The occupation of 3a″ in HPO from density matrices under an energy cap

HPO lies in the yz plane, with z pointing from P to O and H on the +y side. It has P–H = 1.48 Å, P–O = 1.50 Å and ∠HPO = 105°. Ĥ is the Coulomb Hamiltonian of 10 electrons (14 more are frozen) in 8 orbitals: 7a′² 8a′² 9a′² 2a″² 10a′² of Hartree–Fock (RHF) in cc-pVDZ, and the 3 virtual combinations closest to the STO-3G space. Its rounded integrals define a finite-basis problem, not the continuum one. Energies are in mEh, with totals counted from E(RHF) = −416.140 Eh. The Fock levels are 7a′ −779 (55% on P), 8a′ −597 (58% on O), 9a′ −540 (69% on O), 2a″ −497 (70% on O), 10a′ −392 (45% on P), 3a″ 122 (70% on P), 11a′ 391 (57% on P) and 12a′ 514 (66% on P). Percentages are uncertified weights of orbitals on atoms and, below, of vectors in excitations i → a of the RHF determinant (only the largest are listed).

ψ is the lowest of 616 ¹A′ states (in Cs), and A is the occupation of 3a″, the number of electrons in that orbital. Operators are projected on these states. Enclose ⟨A⟩ in ψ by semidefinite programs over the 616 elements of the one- and two-electron density matrices, given the electron number N, the spin S and an upper bound U on the energy. Bounds are rounded outwards. Widths are taken from the printed bounds; other table entries, intermediate steps and diagnostics use unrounded values.

The one-electron matrix of A has the rounded eigenvalues 0 (×7), 1. Filling the unrounded ones from either end with 5 pairs gives A₋ = 0 ≤ A ≤ A₊ = 2. Every state has ⟨O†O⟩ ≥ 0 for O ~ aa (D), a†a† (Q) and a†a (G), and ⟨O†O + OO†⟩ ≥ 0 for aaa (T1). For O ~ a†a that keep its spin and spatial symmetry, the eigenstate ψ also obeys 16 Brillouin equations ⟨[Ĥ, O]⟩ = 0 (B) and, being the lowest, stability, ⟨[O†, [Ĥ, O]]⟩ ≥ 0 (St). So ⟨A⟩ lies between the extremes of A over all density matrices that pass these tests and have ⟨Ĥ⟩ ≤ U; no gap is needed. With U = −79.60, from full CI, verified dual solutions give these intervals, whose widths are in units of 0.0807, the distance from RHF's 0 to the uncertified true 0.0807:
conditions | largest block | seconds | energy ≥ | ⟨A⟩ | width
D and occupations ≤ 2 | 24 | 0.70 | −5690 | [A₋, A₊] | 25
DQ | 24 | 1.4 | −385 | [0.00, 1.92] | 24
DQG | 40 | 3.1 | −89.2 | [0.03, 0.23] | 2.5
DQG + B | 40 | 3.0 | −89.2 | [0.03, 0.23] | 2.5
DQG + T1 | 94 | 11 | −85.4 | [0.03, 0.19] | 2.0
DQG + T1 + B | 94 | 11 | −85.4 | [0.03, 0.19] | 2.0

B removes under 3% of the DQG width. It cannot raise the energy bound, since the relaxed set is closed under orbital rotations. T1 takes the distance from that bound to U from 9.6 to 5.8, for which a square-root law predicts a width of 0.2×√(5.8/9.6) ≈ 0.16; it is 0.16. Keeping occupations between 0 and 2, DQG + B gives [0.02, 0.25] without D, [0.01, 0.62] without Q and [0.00, 1.91] without G.

On states of this N and S, with the squares O†O sorted by O's spin, the DQG certificates read, with rounded multipliers, A − 0.03 ⪰ 0.00264(U − Ĥ) + squares, whose mean in ψ includes 50% from singlet G, 19% from singlet Q and 16% from triplet Q; and 0.23 − A ⪰ 0.00828(U − Ĥ) + squares, whose mean in ψ includes 50% from singlet G, 23% from singlet Q and 16% from triplet G. DQG's extreme one-electron density matrices (uncertified) differ most in:
element | of A | at the minimum | in ψ | at the maximum
3a″ | 1 | 0.032 | 0.081 | 0.227
2a″ | 0 | 1.972 | 1.929 | 1.856
2a″–3a″ | 0 | 0.017 | 0.054 | 0.087
10a′ | 0 | 1.978 | 1.976 | 1.919
The minimum has |⟨[Ĥ, O]⟩| = 13 for the rotation of 2a″ into 3a″, and a violated doublet T1 condition, led by a(2a″) a(2a″) a(3a″). The maximum has |⟨[Ĥ, O]⟩| = 21 for the rotation of 2a″ into 3a″, and a violated doublet T1 condition, led by a(10a′) a(10a′) a(11a′).

Looser caps give these intervals, beside the extremes over genuine states under the same cap:
cap U | all ¹A′ states (uncertified) | DQG | DQG + B | DQG + B + St
none | – | [A₋, A₊] | [A₋, A₊] | [A₋, A₊]
0 (RHF) | [0.00, 0.58] | [A₋, 0.75] | [A₋, 0.75] | [A₋, 0.75]
−74.4 (CISD) | [0.03, 0.15] | [0.02, 0.27] | [0.02, 0.27] | [0.02, 0.27]
−79.60 (full CI) | [0.0778, 0.0836] | [0.03, 0.23] | [0.03, 0.23] | [0.03, 0.23]